Valence bonds for a Heisenberg magnet on a graph of six sites and eight bonds

Site i has spin sᵢ and spin vector Sᵢ (ħ = 1). Enclose the lowest level E₀ of total spin 0, for
  (a) H = S₁·S₂ + 2S₂·S₃ + 3S₂·S₄ + 3S₃·S₄ + S₃·S₅ + S₄·S₅ + 3S₄·S₆ + S₅·S₆, with all spins 1/2
  (b) H = 2S₁·S₂ + S₂·S₃ + 2S₂·S₄ + 2S₃·S₄ + 2S₃·S₅ + S₄·S₅ + 2S₄·S₆ + S₅·S₆, with all spins 1/2
  (c) H = S₁·S₂ + S₂·S₃ + 3S₂·S₄ + 3S₃·S₄ + 2S₃·S₅ + S₄·S₅ + S₄·S₆ + 3S₅·S₆, with all spins 1/2
  (d) H = S₁·S₂ + S₂·S₃ + 2S₂·S₄ + S₃·S₄ + 2S₃·S₅ + S₄·S₅ + S₄·S₆ + S₅·S₆, with all spins 1/2

Bounds, including those on percentages, are rounded outwards (lower ones down, upper ones up). Percentages come from the rounded numbers as printed.

(a) Let (i j) be the singlet ↑ᵢ↓ⱼ − ↓ᵢ↑ⱼ. A basis is a = (1 2)(3 4)(5 6), b = (1 6)(2 3)(4 5), c = (1 2)(3 6)(4 5), d = (1 4)(2 3)(5 6), e = (1 6)(2 5)(3 4). The operator Tᵢⱼ = ½ − 2Sᵢ·Sⱼ is 1 minus the swap, and crossed bonds reduce by (1 3)(2 4) = (1 2)(3 4) + (1 4)(2 3). It turns a, b, c, d, e into
  T₁₂: 2a, −c, 2c, −a, −a
  T₂₃: −d, 2b, −b, 2d, −b
  T₂₄: a + d, b + e, −a − b − d − e, a + d, b + e
  T₃₄: 2a, −e, −a, −a, 2e
  T₃₅: a + c, b + e, a + c, −a − b − c − e, b + e
  T₄₅: −c, 2b, 2c, −b, −b
  T₄₆: a + c, b + d, a + c, b + d, −a − b − c − d
  T₅₆: 2a, −d, −a, 2d, −a
Here H = 15/4 + K/2 with K = −T₁₂ − 2T₂₃ − 3T₂₄ − 3T₃₄ − T₃₅ − T₄₅ − 3T₄₆ − T₅₆, and
  Ka = −17a − 3c − d
  Kb = −13b + c − 2d − e
  Kc = 3a + 5b − 8c + 3d + 3e
  Kd = 2a − b + c − 12d + e
  Ke = 5a + 2b + 3c + 3d − 10e

The characteristic polynomial is x⁵ + 60x⁴ + 1408x³ + 16120x² + 89780x + 193776 = (x + 12)(x⁴ + 48x³ + 832x² + 6136x + 16148). At x = −17.1 − u, x⁴ + 48x³ + 832x² + 6136x + 16148 is u⁴ + 20.4u³ + 124.06u² + 212.204u + 1.0001, which has no zero for u ≥ 0, and at x = −17.09 it has the other sign, about −1.11. The factor x + 12 vanishes at −12. So the lowest root lies between −17.1 and −17.09. Hence −4.8 ≤ E₀ ≤ −4.795. The best single pairing, (1 5)(2 3)(4 6), has −15/4, so resonance supplies between 21% and 22% of E₀.

(b) Here H = 13/4 + K/2 with K = −2T₁₂ − T₂₃ − 2T₂₄ − 2T₃₄ − 2T₃₅ − T₄₅ − 2T₄₆ − T₅₆, and
  Ka = −16a − 3c − d
  Kb = −10b + 2c − d − 2e
  Kc = a + 3b − 10c + 2d + 2e
  Kd = 4a + b + 2c − 8d + 2e
  Ke = 5a + 2c + 2d − 8e

The characteristic polynomial is x⁵ + 52x⁴ + 1050x³ + 10308x² + 49253x + 91736. At x = −16.49 − u, it is −(u⁵ + 30.45u⁴ + 339.281u³ + 1636.05…u² + 2881.98…u + 25.54…), and at x = −16.48 it is about 3.11. So the lowest root lies between −16.49 and −16.48. Hence −4.995 ≤ E₀ ≤ −4.99. The best single pairing, (1 2)(3 5)(4 6), has −9/2, so resonance supplies between 9.8% and 10.0% of E₀.

(c) Here H = 15/4 + K/2 with K = −T₁₂ − T₂₃ − 3T₂₄ − 3T₃₄ − 2T₃₅ − T₄₅ − T₄₆ − 3T₅₆, and
  Ka = −20a − 2c − 2d
  Kb = −10b + c + 2d − 2e
  Kc = 6a + 4b − 7c + 3d + 3e
  Kd = 3a + 2b + 2c − 12d + 2e
  Ke = 5a − 2b + c + d − 11e

The characteristic polynomial is x⁵ + 60x⁴ + 1388x³ + 15436x² + 82180x + 166560. At x = −19.1 − u, it is −(u⁵ + 35.5u⁴ + 452.1u³ + 2443.51u² + 4736.2805u + 44.64…), and at x = −19.09 it is about 2.48. So the lowest root lies between −19.1 and −19.09. Hence −5.8 ≤ E₀ ≤ −5.795. The best single pairing, (1 2)(3 4)(5 6), has −21/4, so resonance supplies between 9.4% and 9.5% of E₀.

(d) Here H = 5/2 + K/2 with K = −T₁₂ − T₂₃ − 2T₂₄ − T₃₄ − 2T₃₅ − T₄₅ − T₄₆ − T₅₆, and
  Ka = −11a − 2c − d
  Kb = −9b + c − 3e
  Kc = a + 3b − 7c + 2d + 2e
  Kd = 2a + 2b + 2c − 7d + 2e
  Ke = 3a − b + c + d − 6e

The characteristic polynomial is x⁵ + 40x⁴ + 622x³ + 4696x² + 17201x + 24480 = (x + 5)(x + 9)(x³ + 26x² + 213x + 544). At x = −12.18 − u, x³ + 26x² + 213x + 544 is −(u³ + 10.54u² + 24.6972u + 0.109…), and at x = −12.17 it is about 0.14. The factor x + 9 vanishes at −9 and x + 5 vanishes at −5. So the lowest root lies between −12.18 and −12.17. Hence −3.59 ≤ E₀ ≤ −3.585. The best single pairing, (1 6)(2 4)(3 5), has −3, so resonance supplies between 16% and 17% of E₀.